Density-matrix bounds for singlet Ge₂ as its bond stretches, (8e, 8o)

The bond length is set to r = 2, 2.41, 2.9, 3.5, 4.1, 4.8 and 6 Å. At each point H is the Coulomb Hamiltonian of 8 electrons in the 8 natural orbitals of a ¹Ag CASSCF/cc-pVDZ solution, with 28 inner orbitals (7 ag, 1 b₁g, 3 b₂g, 3 b₃g, 1 au, 7 b₁u, 3 b₂u, 3 b₃u) kept full. This finite model is defined by its integrals in double precision, and its lower bounds say nothing about the continuum.

Orbitals at 2.41 Å (D2h labels; main atomic weights):
1 (ag): σ; Ge 4s 81%, Ge 4p 18%
2 (b₁u): σ*; Ge 4s 83%, Ge 4p 17%
3 (ag): σ; Ge 4p 81%, Ge 4s 18%
4 (b₂u), 5 (b₃u): π; Ge 4p 99%
6 (b₂g), 7 (b₃g): π*; Ge 4p 99%
8 (b₁u): σ*; Ge 4p 81%, Ge 4s 16%

E(r) is H's lowest singlet eigenvalue, in millihartree (mEh) from −4150.587 hartree. The correlation energy will mean its depth below the restricted Hartree–Fock solution of H that is reached from Φ, the closed-shell determinant of these orbitals with most weight in that state. How do the lower bounds hold up along this path, and do MP2 or coupled cluster fall below them?

Energy bounds are rounded outwards (lower ones down, upper ones up), and MP2, CCSD and CCSD(T) energies towards E. The bounds' gaps, and the percentages that follow, come from the printed numbers.

⟨H⟩ is linear in the one- and two-electron density matrices (the moments), so its minimum under conditions that every state obeys is a lower bound, here certified in interval arithmetic. The minimizing moments are called the optimum. With annihilators a, occupations n = a†a and their total N, ⟨B†B⟩ ≥ 0 for any linear combination B of monomials aa (D), a†a† (Q) or a†a (G). For aaa (T1) or a†aa (T2), the three-electron terms cancel in ⟨B†B + BB†⟩ ≥ 0. The moments are spin-invariant, and obey the sum rules ⟨X(N − 8)⟩ = ⟨XS_z⟩ = 0 for X = 1 or a†a.

Full CI gives the trial state Ψ (¹Ag), which is numerically exact, so the gaps below are the lower bounds' own slack.
r | natural occupations | weight of Φ | correlation energy | E ≤
2 Å | 1.99 1.90 1.90 1.85 0.15 0.10 0.10 0.01 | 0.83 | 111 | −51.963
2.41 Å | 1.98 1.96 1.95 0.96 0.96 0.07 0.07 0.04 | 0.45 | 73.7 | −73.82
2.9 Å | 1.98 1.96 1.91 0.89 0.89 0.14 0.14 0.09 | 0.41 | 97.5 | −58.07
3.5 Å | 1.97 1.97 1.73 0.72 0.72 0.31 0.31 0.27 | 0.30 | 139 | −27.03
4.1 Å | 1.97 1.96 1.45 1.14 0.86 0.54 0.04 0.04 | 0.37 | 192 | −20.201
4.8 Å | 1.97 1.97 1.22 1.04 0.96 0.78 0.03 0.03 | 0.26 | 239 | −15.911
6 Å | 1.97 1.97 1.06 1.01 0.99 0.94 0.03 0.03 | 0.20 | 289 | −14.901

Lower bounds, with each gap as a share of the correlation energy:
r | DQ | DQG | DQG+T1 | DQG+T1+T2
2 Å | −896 (760%) | −82.0 (27%) | −66.57 (13%) | −53.728 (1.6%)
2.41 Å | −1217 (1551%) | −120.7 (64%) | −101.2 (37%) | −78.35 (6.1%)
2.9 Å | −1469 (1447%) | −95.5 (38%) | −79.2 (22%) | −62.94 (5.0%)
3.5 Å | −1663 (1177%) | −56.3 (21%) | −46.77 (14%) | −33.16 (4.4%)
4.1 Å | −1908 (983%) | −31.62 (5.9%) | −23.42 (1.7%) | −20.596 (0.21%)
4.8 Å | −2062 (856%) | −25.31 (3.9%) | −17.396 (0.62%) | −16.001 (0.038%)
6 Å | −2265 (779%) | −23.19 (2.9%) | −15.299 (0.14%) | −14.910 (0.0031%)
mean seconds | 0.03 | 0.06 | 0.1 | 0.6

Next is the DQG optimum, uncertified. An eigenvalue is the least value of a condition's mean square over B with coefficients of norm 1 (– if above −10⁻⁵). At 2 Å, 2.41 Å, 2.9 Å and 3.5 Å another singlet is so close that the optimum may resemble a mixture of states.
r | DQG gap | largest difference from Ψ's occupations | T1 eigenvalue | T2 eigenvalue | gap closed by T1
2 Å | 30.037 | 0.23 | −0.040 | −0.043 | 51%
2.41 Å | 46.88 | 0.55 | −0.036 | −0.059 | 42%
2.9 Å | 37.43 | 0.35 | −0.045 | −0.073 | 44%
3.5 Å | 29.27 | 0.27 | −0.077 | −0.16 | 33%
4.1 Å | 11.419 | 0.036 | −0.042 | −0.066 | 72%
4.8 Å | 9.399 | 0.042 | −0.046 | −0.078 | 84%
6 Å | 8.289 | 0.024 | −0.046 | −0.078 | 95%

At 2.41 Å, where the DQG gap is largest in mEh, Ψ has the leading weights |22220000⟩ 0.452, |22202000⟩ 0.452, |22200200⟩ 0.018 (digits are occupations of that point's natural orbitals, in order). The DQG optimum violates T2, for example on orbitals 5 [π] and 6, 7 [π*]. For B = a†₇↑a₆↑a₅↑ (braces are anticommutators), {B†, B} = n₅↑n₆↑(1−n₇↑) + (1−n₅↑)(1−n₆↑)n₇↑ = n₇↑ + n₅↑n₆↑ − n₅↑n₇↑ − n₆↑n₇↑ has the mean 0.029 in Ψ, but −0.018 in that optimum. Alone, this inequality gives E ≥ −120.0, closing 1.5% of the gap.

That optimum also violates T1, for example on orbitals 2 [σ*], 4, 5 [π] and 6, 7 [π*]. Take B₁ = a₅↑a₄↓a₂↑ and B₂ = a₇↓a₆↑a₂↑.
rounded mean of | Ψ | DQG
{B₁†, B₁} = n₂↑n₄↓n₅↑ + (1−n₂↑)(1−n₄↓)(1−n₅↑) = 1 − n₂↑ − n₄↓ − n₅↑ + n₂↑n₄↓ + n₂↑n₅↑ + n₄↓n₅↑ | 0.004 | 0.370
{B₂†, B₂} = n₂↑n₆↑n₇↓ + (1−n₂↑)(1−n₆↑)(1−n₇↓) | 0.005 | −0.003
{B₁†, B₂} = [n₂↑ + (1−n₂↑)]a†₄↓a†₅↑a₇↓a₆↑ = a†₄↓a†₅↑a₇↓a₆↑ | −0.002 | 0.085
The last column's −0.003 for B₂ is already impossible, and the cross term makes it worse. For B = B₁ − 3B₂, ⟨B†B + BB†⟩ = 0.370 − 9×0.003 − 6×0.085 = −0.167, against 0.061 in Ψ. Alone, this 2×2 block gives E ≥ −120.1, closing 1.3% of the gap.

At 6 Å, Ψ has the leading weights |22111100⟩ 0.240, |22220000⟩ 0.198, |22202000⟩ 0.194. The DQG optimum violates T1, for example on orbitals 3 [σ], 4 [π], 5 [π*] and 6 [σ*]. Take B₁ = a₆↑a₄↓a₄↑ and B₂ = a₅↑a₄↑a₃↓.
rounded mean of | Ψ | DQG
{B₁†, B₁} = n₄↑n₄↓n₆↑ + (1−n₄↑)(1−n₄↓)(1−n₆↑) = 1 − n₄↑ − n₄↓ − n₆↑ + n₄↑n₄↓ + n₄↑n₆↑ + n₄↓n₆↑ | 0.375 | 0.468
{B₂†, B₂} = n₃↓n₄↑n₅↑ + (1−n₃↓)(1−n₄↑)(1−n₅↑) | 0.166 | 0.047
{B₁†, B₂} = −[n₄↑ + (1−n₄↑)]a†₄↓a†₆↑a₅↑a₃↓ = −a†₄↓a†₆↑a₅↑a₃↓ | 0.249 | 0.191
In the last column the cross term's size exceeds the Cauchy–Schwarz limit √(0.468×0.047) = 0.148. For B = B₁ − 2B₂, ⟨B†B + BB†⟩ = 0.468 + 4×0.047 − 4×0.191 = −0.108, against 0.043 in Ψ. Alone, this 2×2 block gives E ≥ −23.17, closing 0.2% of the gap.

MP2, CCSD (iterated from the CISD amplitudes) and CCSD(T) are floating-point values for the same H, on the restricted Hartree–Fock solution that Φ relaxes to. A value below a lower bound is marked with the first rung that shows it. Unmarked values lie above E.
r | HOMO–LUMO gap (hartree) | MP2 | CCSD | CCSD(T)
2 Å | 0.26 | −35.5 | −47.2 | −50.00
2.41 Å | 0.22 | −49.3 | −68.7 | −70.1
2.9 Å | 0.20 | −32.2 | −52.8 | −54.0
3.5 Å | 0.18 | −1.2 | −24.1 | −25.17
4.1 Å | 0.14 | 2.1 | −27.8 < DQG+T1 | −28.8 < DQG+T1
4.8 Å | 0.11 | −27.4 < DQG | −30.6 < DQG | −31.5 < DQG
6 Å | 0.09 | −141.7 < DQG | −32.9 < DQG | −33.4 < DQG
CCSD is below this H's exact energy at 4.1 Å, 4.8 Å and 6 Å, at 6 Å by at least −14.910 − (−32.9) = 17.99 mEh (6.2% of the correlation energy). CCSD(T) is below this H's exact energy at 4.1 Å, 4.8 Å and 6 Å, at 6 Å by at least −14.910 − (−33.4) = 18.49 mEh (6.4% of the correlation energy). MP2 is below this H's exact energy at 4.8 Å and 6 Å, at 6 Å by at least −14.910 − (−141.7) = 126.79 mEh (44% of the correlation energy).

One point's lower bound and another's upper bound enclose E(6 Å) − E(2.41 Å), which the trial energies put at 58.919.
conditions | at least | at most | width over that
DQG | −23.19 − (−73.82) = 50.63 | −14.901 − (−120.7) = 105.799 | 94%
DQG+T1 | −15.299 − (−73.82) = 58.521 | −14.901 − (−101.2) = 86.299 | 47%
DQG+T1+T2 | −14.910 − (−73.82) = 58.91 | −14.901 − (−78.35) = 63.449 | 7.7%
DQG+T1+T2 proves that 2.41 Å is the lowest of these points in this orbital space, whereas DQG+T1 cannot rule out 2.9 Å.